Bounds on the pair-binding energy of a ring of 8 sites in the attractive Hubbard model

The eight sites have one orbital each, and the eight bonds are 1–2–…–8 and 1–8. The Hamiltonian is H = −t Σ hᵢⱼ + U Σ nᵢ↑nᵢ↓, where hᵢⱼ = Σσ (c†ᵢσ cⱼσ + h.c.) hops along a bond. Here t = 1 and U = −1, so energies are in units of t.

E(N) is the lowest energy of this finite lattice model with N electrons and any spin. We bound Δ = E(8) + E(6) − 2E(7).

Bounds are rounded outwards (lower ones down, upper ones up). Differences and percentages come from the printed numbers.

The one-electron levels are ±2, ±1.4142 (twice) and 0 (twice), so seven free electrons leave an open shell, with one in the two orbitals at 0.

energy | N = 6 | N = 7 | N = 8 | second difference
free electrons | −9.6568 | −9.6568 | −9.6568 | 0.0000
least interaction energy | −3 | −3 | −4 | −1
best determinant found (upper bounds) | −10.781 | −11.172 | −11.821 | −0.258
Lanczos vector (upper bounds) | −10.901 | −11.286 | −11.952 | −0.281

The Lanczos vectors have spins 0, 1/2 and 0. To prove Δ < 0, a lower bound on E(7) must exceed the mean of its neighbours' upper bounds, −11.4265. For each N we minimize ⟨H⟩ over moments for which ⟨A†B⟩ is a positive semidefinite matrix and ⟨A†(Σnᵢ − N)⟩ = 0, averaging over the 16 permutations of the sites that preserve H, and verify the dual solution in interval arithmetic. For N = 7 every multiplet has a member with total Sᶻ = ½, so that is fixed too. At odd N, operators that lead to an impossible sector are set to annihilate the state. Rung 0 draws A and B from 1, cᵢσ, nᵢ, nᵢ↑nᵢ↓, cᵢ↑cᵢ↓ and the spins Sᵢ, and each later rung adds a family, all together with adjoints, spin-rotated images and i ↔ j.

rung | added | most moments | seconds | E(6) ≥ | E(7) ≥ | E(8) ≥ | Δ ≥ | Δ ≤
0 | – | 43 | 0.1 | −12.657 | −12.657 | −13.657 | −3.742 | 2.461
1 | nᵢ↓cᵢ↑ on the 8 sites | 59 | 0.1 | −10.986 | −11.521 | −12.276 | −0.690 | 0.189
2 | c†ⱼ↓cᵢ↑cᵢ↓ on the 8 bonds | 104 | 0.1 | −10.981 | −11.484 | −12.265 | −0.674 | 0.115
3 | nᵢcⱼ↑ on the 8 bonds | 169 | 0.2 | −10.942 | −11.380 | −12.059 | −0.429 | −0.093
4 | c†ᵢσ cⱼσ′ and cᵢσ cⱼσ′ on the 8 bonds | 238 | 0.5 | −10.940 | −11.378 | −12.059 | −0.427 | −0.097
5 | c†ₖ↓cᵢ↑cᵢ↓ on the 8 pairs i, k two bonds apart | 317 | 0.5 | −10.929 | −11.359 | −12.055 | −0.412 | −0.135
6 | nᵢcₖ↑ on the 8 pairs i, k two bonds apart | 405 | 1.1 | −10.925 | −11.339 | −12.053 | −0.406 | −0.175
7 | Sᶻᵢcⱼ↑ + S⁻ᵢcⱼ↓ on the 8 bonds | 525 | 1.7 | −10.912 | −11.332 | −12.048 | −0.388 | −0.189
8 | the spin-½ parts of c†cc, one factor per site, on the 8 connected triples | 959 | 8.1 | −10.906 | −11.308 | −11.996 | −0.330 | −0.237

Rung 3 is the first to prove Δ < 0, so no chemical potential makes N = 7 the ground state. Moving one electron between two separate copies that hold 7 each lowers their total energy by 0.237 to 0.330. The last brackets on the three energies are 0.005, 0.022 and 0.044 wide, which makes that on Δ 0.093 wide, or 33% of the trial states' |Δ|.

Rung 8 gives these bounds when it is told less about the sector. With only the mean number fixed, it admits an equal mixture of 6 and 8 electrons, so no list of operators could prove Δ < 0.

rung 8 with | E(6) ≥ | E(7) ≥ | E(8) ≥ | Δ ≥ | Δ ≤
no condition on Sᶻ | −10.906 | −11.473 | −11.996 | −0.330 | 0.093
only ⟨Σnᵢ⟩ = N | −10.906 | −11.476 | −11.997 | −0.331 | 0.099

These are some of the last rung's uncertified moments, with the symmetry-averaged trial states' in brackets.

moment | N = 6 | N = 7 | N = 8
⟨n₁⟩ | 0.750 (0.750) | 0.875 (0.875) | 1.000 (1.000)
Σ⟨nᵢ↑nᵢ↓⟩ | 1.380 (1.371) | 1.801 (1.758) | 2.500 (2.461)

Around other electron numbers, rung 8 gives:

N | E(N) ≥ | E(N) ≤ | Δ ≥ | trial Δ | Δ ≤
3 | −5.746 | −5.724 | – | – | –
4 | −7.591 | −7.571 | 0.287 | 0.325 | 0.365
5 | −9.109 | −9.093 | −0.311 | −0.286 | −0.254
6 | −10.906 | −10.901 | 1.385 | 1.423 | 1.433
7 | −11.308 | −11.286 | −0.330 | −0.281 | −0.237
8 | −11.996 | −11.952 | 0.288 | 0.332 | 0.420
9 | −12.308 | −12.286 | −0.330 | −0.281 | −0.237
10 | −12.906 | −12.901 | 1.385 | 1.423 | 1.433
11 | −12.109 | −12.093 | – | – | –